From density inequalities to an energy bound: Nb²⁹⁺

Nb²⁹⁺ (magnesium-like niobium) has 12 electrons and a fixed nucleus, with H = Σᵢ(−½∇ᵢ² − 41/rᵢ) + W (continuum, nonrelativistic, atomic units), where W sums 1/rᵢⱼ over 66 pairs. A state with density ρ has kinetic energy T ≥ K∫ρ^(5/3) with K = 2.235 (Lieb–Thirring, with Frank, Hundertmark, Jex and Nam's constant), and ⟨W⟩ ≥ D(ρ) − C∫ρ^(4/3) with C = 1.68 (Lieb–Oxford), where D is the Hartree energy. Use them to bound Nb²⁹⁺'s lowest energy E.

Bounds are rounded outwards (lower ones down, upper ones up). Gaps and percentages come from the printed numbers.

The Hartree–Fock determinant [Ne] 3s² ¹S gives E ≤ −3137. It has T = 3137 against K∫ρ^(5/3) = 2281, and a repulsion 70 below its Hartree energy against the allowance C∫ρ^(4/3) = 147 (ρ spherically averaged). So Lieb–Thirring gives away 856, or 27% of T, and Lieb–Oxford 77.

Without W, Lieb–Thirring gives E ≥ −1.471 × 41² × 12^(1/3) ≥ −5662, where the exact shells give −41²(2/2 + 8/8 + 2/18) ≥ −3549. To keep W, use D(ρ) ≥ ∫Vρ − D(σ), which drops D(ρ − σ) ≥ 0. Here σ is a sum of Gaussians of charges q and radii a, with the potential V = Σq erf(r/a)/r. Then E ≥ 12μ − D(σ) + ∫min[Kρ^(5/3) − Cρ^(4/3) − (41/r − V + μ)ρ], minimized over ρ at each point. With (q, a) = (0.12, 0.0032), (0.78, 0.015), (2.6, 0.047), (8.4, 0.12) and μ = −98, E ≥ −5205. That is still 1656 below the bare shells.

Instead, apply Lieb–Thirring only to a share ε of T, just to tame the concave term, and keep the rest exact. As f(ρ) = εKρ^(5/3) − Cρ^(4/3) ≥ −C²ρ/(4εK), that costs about εT + 12C²/(4εK) = 3137ε + 3.79/ε, which suggests ε ≈ 0.035. The full bound is best at ε = 0.034, which leaves 12 electrons in h = −0.483∇² − 41/r + V − C²/(0.136K), a shift of about 9.29. Then (q, a) = (1.3, 0.022), (3.1, 0.085), (4.9, 0.13), (2.6, 0.31) gives D(σ) ≤ 458.13 (the unrounded sum of self-energies near 30.6, 45.1, 73.7, 8.70 and cross terms near 51.8, 54.5, 12.3, 110, 28.3, 42.8) and, per electron, the lower bounds 1s² −750.82, 2s² −154.68, 2p⁶ −147.31, 3s² −67.03, so E ≥ −2828.92 − 458.13 ≥ −3288.

A better line under f is a tangent to its convex envelope g, taken at the local value of σ: f(ρ) ≥ g(σ) + g′(σ)(ρ − σ). For ε = 0.044, g = f above ρ = (C/(2εK))³ = 623, where the determinant has about 3.1 electrons. Now h = −0.478∇² − 41/r + V + g′(σ), with (q, a) = (0.17, 0.011), (1.3, 0.026), (3.9, 0.094), (4, 0.13), (2.7, 0.31). The tables give its terms at a few radii (adding V's parts as rounded), and then its filled levels beside the unscreened ones.

r | σ | V | g′(σ)
0.02 | 9330 | 8 + 47 + 46 + 34 + 10 = 145 | 25.5
0.05 | 1260 | 3 + 26 + 43 + 33 + 10 = 115 | −5.07
0.1 | 468 | 1.7 + 13.0 + 33.8 + 28.9 + 9.5 = 86.9 | −7.18
0.2 | 50.5 | 0.8 + 6.5 + 19.4 + 19.4 + 8.6 = 54.7 | −7.18
0.5 | 1.21 | 0.3 + 2.6 + 7.8 + 8.0 + 5.3 = 24.0 | −7.18
1 | under 0.001 | 0.2 + 1.3 + 3.9 + 4.0 + 2.7 = 12.1 | −7.18

subshell | electrons | −41²/(1.912n²) | determinant's orbital energy | level ≥
1s | 2 | −879 | −741 | −733.98
2s | 2 | −220 | −149 | −151.54
2p | 6 | −220 | −142 | −145.28
3s | 2 | −97.7 | −58.4 | −64.65

With D(σ) ≤ 472.61 (the unrounded sum of self-energies near 1.05, 25.9, 64.6, 49.1, 9.38 and cross terms near 8.83, 7.90, 5.88, 1.67, 58.7, 44.3, 12.7, 110, 36.7, 36.3) and ∫[σg′(σ) − g(σ)] ≤ 26.23, E ≥ −2772.02 − 472.61 − 26.23 ≥ −3271. Other shares, with σ refitted, give:

ε | constant shift: E ≥ | tangent: E ≥ | gain
0.01 | −3478 | −3478 | none
0.02 | −3320 | −3319 | 1
0.09 | −3413 | −3300 | 113
0.2 | −3854 | −3405 | 449

Evaluating each step in the determinant splits the gap (uncertified):

step | constant, ε = 0.034 | tangent, ε = 0.044
Lieb–Oxford | 77.0 | 77.0
Lieb–Thirring on εT | 29.1 | 37.7
replacing f by a line | 41.8 | 17.5
D(ρ − σ) | 0.1 | 0.1
the rest (orbital relaxation, mesh and rounding) | 3.0 | 1.7

The pointwise, constant and tangent bounds miss the determinant by 66%, 4.8% and 4.3% of its energy. In the last, Lieb–Oxford causes 57% of the gap. The bound −3271 closes 67% of the bare shells' gap. Onsager's smearing, which needs no share of T, gives the best bound, E ≥ −3198. The pointwise, constant and tangent bounds took 0.8, 0.8 and 5 seconds, but the constant one started from the σ of Onsager's bound, which took 3.